Lower bounds from spin-reflection positivity for a C₁₂H₁₂ hydrocarbon with one square in the Pariser–Parr–Pople model

The molecule is C₁₂H₁₂, with the SMILES C=CC=CC(C=C)=C1C=CC1=C. Its 12 carbons, numbered in that order, have one π orbital each, and the 12 bonds are 1–2–…–7, 8–9–10–11–12, 5–8 and 8–11. The Hamiltonian is H = −Σ tᵢⱼhᵢⱼ + U Σ nᵢ↑nᵢ↓ + Σ Vᵢⱼ(nᵢ − 1)(nⱼ − 1), where hᵢⱼ = Σσ (c†ᵢσ cⱼσ + h.c.) hops along a bond. The hopping tᵢⱼ is 2.2 eV on 2–3, 4–5, 5–6, 8–9, 8–11 and 10–11, and 2.6 eV on the other bonds, with U = 8 eV. The geometry is idealized as flat, with bonds of 1.4 Å, regular rings, radial bonds from the rings and 120° angles in the chains; 1–2–3–4, 2–3–4–5, 3–4–5–8, 4–5–6–7 and 4–5–8–9 are trans. The last sum has each pair of atoms once. At r Å apart, Vᵢⱼ is the screened form U/(2√(1 + 0.6117r²)) rounded to 0.01 eV, which at the shortest distances gives 2.70 eV at 1.40 Å, 2.17 eV at 1.98 Å and 1.87 eV at 2.42 Å.

E(M) is the lowest energy of this finite lattice model with 12 π electrons and Sᶻ = M, that is, with total spin at least M. We certify these energies and the spin gap.

Bounds are rounded outwards (lower ones down, upper ones up), unless marked ≈. Differences and percentages come from the printed numbers.

Atoms 1, 3, 5, 7, 9 and 11 form one sublattice, against six in the other, and we start from half the difference, M = 0. Exchange particles and holes for the down spins, with a sign on one sublattice. A state becomes a 924×924 matrix W, indexed by the occupations a of six up electrons and b of six down holes. H acts as L(W) = TW + WT + D∘W, where T is the spinless hopping, ∘ multiplies entries, and D(a, b) = ½Σᵢⱼ Vᵢⱼ(aᵢ − bᵢ)(aⱼ − bⱼ) with Vᵢᵢ = 8 eV. Moving one electron from atom 1 to 2 costs D = 8 − 2.7 = 5.3 eV. The matrix V has no eigenvalue below 4.58 eV, so the cross term −a·Vb is minus a Gram matrix.

Replacing a Hermitian W by |W| can't raise that term and changes no other, so some lowest state has W₀ ⪰ 0 (Lieb). If W ≻ 0 and L(W) ⪰ eW, then E(0) tr(W₀W) = tr(W₀L(W)) ≥ e tr(W₀W). This matrix form of Barta's bound needs only 924×924 factorizations for 853,776 amplitudes. The Hückel levels are ±5.542, ±4.270, ±3.469, ±2.109, ±1.780 and ±1.002 eV. W = 1 has L(W) = 2T, so the lowest six give e ≈ 2×(−18.172) = −36.344 eV. The best determinant found gives −20.41452 eV and a converged Lanczos vector −23.18886 eV. Errors below are measured from the latter, as shares of the correlation energy between the two, 2.77434 eV.

The matrix exp(−βT) is a projected spin-density-wave state, and multiplying its entries by exp(−gD), a Jastrow factor, keeps it positive (β and g are in 1/eV). With tr W² = 1 and δ = 10⁻⁷ added to the diagonal, the largest e and the Rayleigh quotient bracket E(0) (a dash is below −100):

β | g = 0 | g = 0.02 | g = 0.05 | g = 0.07 | g = 0.1
0.2 | [−25.8, −18.3] | [−26.3, −17.6] | [−27.2, −16.3] | [−27.8, −15.4] | [−28.7, −13.9]
0.4 | [–, −21.0] | [−61, −21.4] | [−24.3, −21.3] | [−24.7, −20.9] | [−25.7, −19.9]
0.5 | [–, −21.1] | [−90, −21.7] | [−29.5, −22.1] | [−24.09, −22.0] | [−25.0, −21.3]
1 | [–, −20.3] | [–, −21.4] | [−59, −22.59] | [−41, −22.92] | [−33.0, −22.84]
2 | [–, −19.9] | [–, −21.1] | [−99, −22.35] | [−78, −22.76] | [−59, −22.80]
5 | [–, −19.9] | [–, −21.1] | [–, −22.32] | [–, −22.73] | [–, −22.78]

The best lower bound here, at β = 0.5 and g = 0.07, errs by 32%, and the best upper bound, at β = 1 and g = 0.07, by 9.7%. The latter state's own lower bound is worse than that of W = 1. Lanczos vectors grown from W = 1 needn't be positive, so δ is tuned for their lower bounds.

steps | least eigenvalue of W | δ | E(0) ≥ | error | E(0) ≤ | error
4 | −0.04 | 0.1 | −29.29 | 220% | −18.024 | 186%
8 | −0.02 | 0.1 | −25.66 | 89% | −22.370 | 30%
12 | −0.01 | 0.3 | −29.59 | 231% | −23.154 | 1.3%
16 | −8×10⁻⁴ | 0.01 | −28.60 | 195% | −23.1875 | 0.049%
24 | −2×10⁻⁵ | 10⁻⁴ | −23.94 | 27% | −23.18885 | 0.00036%

After 78 Lanczos steps, W's eigenvalues begin 0.848, 0.260, 0.219, 0.202 and 0.177, and 30 of the 924 are below 10⁻⁷. With δ = 10⁻⁹ it proves −23.18887 ≤ E(0) ≤ −23.18886 eV, in 5.9 s. Other sectors go the same way.

M | size of W | free electrons | E(M) ≥ | E(M) ≤ | E(M) − E(M − 1)
0 | 924 | −36.344 | −23.1889 | −23.1888 | –
1 | 792 | −34.340 | −21.6900 | −21.6899 | [1.4988, 1.4990]
2 | 495 | −30.780 | −19.3669 | −19.3668 | [2.3230, 2.3232]
3 | 220 | −26.562 | −16.6096 | −16.6095 | [2.7572, 2.7574]
4 | 66 | −19.624 | −12.2119 | −12.2118 | [4.3976, 4.3978]
5 | 12 | −11.084 | −6.9906 | −6.9905 | [5.2212, 5.2214]
6 | 1 | 0.000 | 0.0000 | 0.0000 | [6.9905, 6.9906]

So the ground state is a singlet, and the lowest state of higher spin is 1.4988 to 1.4990 eV above it, against 2.004 eV for free electrons.